Four electrons on a sphere

Four electrons move on a continuous sphere of radius R = 1.5 bohr. In units of R and ħ²/mR², and with angular momenta l, H = Σ½lᵢ² + ΣV over six pairs, with V = 1.5/r along the chord r. E is the lowest level of symmetry ⁵S°.

Bounds are rounded outwards (lower ones down, upper ones up); a tiny safety margin can shift even round values. Gaps come from the printed numbers.

Shells l = 0, 1, 2, 3, … have energies 0, 1, 3, 6, … This symmetry first occurs in the configuration sp³, and has 1, 1, 1, 1, 1, 1, 1, … multiplets at kinetic energies 3, 7, 10, 11, 12, 13, 15, … So r ≤ 2 gives E ≥ 3 + 6 × 0.75 = 7.5.

In Legendre polynomials 1/r = ΣPₖ and r = 4/3 − (4/5)P₁ − (4/21)P₂ − … By exchange symmetry and angular momentum J, that state and the first of some other symmetries have these numbers of pairs.
pair | J | ⟨1/r⟩ = ⟨P₀⟩ + ⟨P₁⟩ + … | ⟨r⟩ | ⁵S° | ³S° | ³P° | ¹P°
sp, antisymmetric | 1 | 1 − 1/3 = 2/3 | 8/5 | 3 | 1 | 5/2 | 3/2
sp, symmetric | 1 | 1 + 1/3 = 4/3 | 16/15 | 0 | 2 | 1/2 | 3/2
p², antisymmetric | 1 | 1 + 0 − 1/5 = 4/5 | 48/35 | 3 | 3 | 3/2 | 3/2
p², symmetric | 0 | 1 + 0 + 2/5 = 7/5 | 44/35 | 0 | 0 | 2/3 | 2/3
p², symmetric | 2 | 1 + 0 + 1/25 = 26/25 | 232/175 | 0 | 0 | 5/6 | 5/6
For ⁵S°, first order is 3 + 1.5 × (2.0000 + 2.4000), so E ≤ 9.601. Bazley's V ≥ Π(ΠV⁻¹Π)⁻¹Π, with Π projecting on this configuration, puts 1/⟨r⟩ for ⟨1/r⟩, giving 3 + 1.5 × (1.8750 + 2.1875) ≈ 9.094, but the untouched levels start at 7, so only that much is proved.

Projecting V + c on all products under a kinetic cut leaves the others above cut − 6c. For example 1/(V + 4.2) ≈ 0.182 − 0.0338P₁ − 0.0233P₂ − 0.0171P₃ − … Against Rayleigh–Ritz there, relative to the Coulomb shift 6.49:
cut | multiplets | c | lower | upper | gap | time
12 | 4 | 0.4 | 9.434 | 9.502 | 1.0% | 40 ms
18 | 10 | 1.4 | 9.466 | 9.492 | 0.40% | 0.10 s
25 | 21 | 2.5 | 9.478 | 9.489 | 0.17% | 0.33 s
35 | 44 | 4.2 | 9.4826 | 9.4874 | 0.074% | 2.5 s
At the last cut c = 0 would give 9.4778. Altogether 9.4826 ≤ E ≤ 9.4874. In the trial state's main configurations, the projected (and trial) state has weight 0.981 (0.980) in sp³, 0.017 (0.017) in spd² and 0.001 (0.001) in p²df, and its pairs average P₁ ≈ −0.198 (−0.198), P₂ ≈ −0.112 (−0.112) and P₃ ≈ 0.016 (0.016).

The same method encloses those other symmetries' lowest levels.
symmetry | first in | first order | lowest level | against E
³S° | sp³ | 3 + 1.5 × (0.6667 + 2.6667 + 2.4000) ≈ 11.600 | [10.71, 10.85] | 1.2226 to 1.3674 above
³P° | sp³ | 3 + 1.5 × (1.6667 + 0.6667 + 1.2000 + 0.9333 + 0.8667) ≈ 11.000 | [10.22, 10.36] | 0.7326 to 0.8774 above
¹P° | sp³ | 3 + 1.5 × (1.0000 + 2.0000 + 1.2000 + 0.9333 + 0.8667) ≈ 12.000 | [10.89, 11.08] | 1.4026 to 1.5974 above